Proving the ground-state spin of a five-site cluster with eight bonds as a hopping varies

The five sites have one orbital each, and the eight bonds are 1–2–3–4–5, 1–3, 1–5, 2–5 and 3–5. The Hamiltonian is H = −t Σ hᵢⱼ + U Σ nᵢ↑nᵢ↓, where hᵢⱼ = Σσ (c†ᵢσ cⱼσ + h.c.) hops along a bond. Here t = 1 and U = 4, so energies are in units of t.

Let H(λ) be this Hamiltonian with the hopping on 1–3, 1–5, 2–3 and 2–5 multiplied by λ. E(S) is the finite model's lowest energy with four electrons and total spin S. Which spin is lowest at each point of 1 ≤ λ ≤ 2?

Lower bounds are rounded down, intervals where the spin is proved are rounded inwards, and those that contain a crossing outwards. Percentages come from the printed intervals.

Values on a grid prove nothing in between, but each E is a minimum of functions linear in λ, and so is concave. It therefore lies above the chord through any two lower bounds, between their points, and below the straight line ⟨H(λ)⟩ of any one trial state, whose slope is that state's hopping energy on the scaled bonds per unit λ. The lower bounds below come from verified Cholesky factorizations (the numbers of multiplets are 50 for S = 0 and 45 for S = 1; 0.1 s in all), and the lines from the lowest state at each point, rounded upwards.

λ | E(0) ≥ | line above E(0) | E(1) ≥ | line above E(1) | other spins ≥
1 | −4.9763 | −3.2633 − 1.7128λ | −4.4416 | −1.679 − 2.7624λ | −1.6814
1.4 | −5.7266 | −2.8847 − 2.0298λ | −5.6774 | −1.0103 − 3.3335λ | −2.2741
1.44 | −5.8084 | −2.8423 − 2.0597λ | −5.8114 | −0.9616 − 3.3678λ | −2.3391
1.5 | −5.9617 | −0.711 − 3.5004λ | −6.0149 | −0.8933 − 3.4143λ | −2.4381
2 | −7.7623 | −0.3973 − 3.6824λ | −7.7909 | −0.4792 − 3.6558λ | −3.3132

The lines above E(1) from λ = 1.5 and 2 meet at λ ≈ 1.7147, at a height of −6.7478. The nearest rival chord, under E(0), is at −6.7349 there and clears both ends too, so S = 1 on that whole interval. Between λ = 1 and 1.4, the chord under E(1) minus the line −3.2633 − 1.7128λ above E(0) goes from 0.5345 to −0.01618, which gives S = 0 from 1 up to 1.388. The points were chosen one at a time, each near the middle of a long stretch that was still open. Using every interval's chords and the lines from its two ends, they decide this much:

point added | proved | share of the range left open
1 and 2 | S = 0 on (1, 1.32); S = 1 on (1.97, 2) | 65%
1.5 | S = 0 on (1, 1.37); S = 1 on (1.47, 2) | 10%
1.4 | S = 0 on (1, 1.436); S = 1 on (1.451, 2) | 1.5%
1.44 | S = 0 on (1, 1.43757); S = 1 on (1.43786, 2) | 0.029%

The singlet and the triplet cross somewhere in 1.43757 ≤ λ ≤ 1.43786. At λ = 1.44 their lines' slopes are −2.0597 and −3.3678, so raising λ favours the triplet.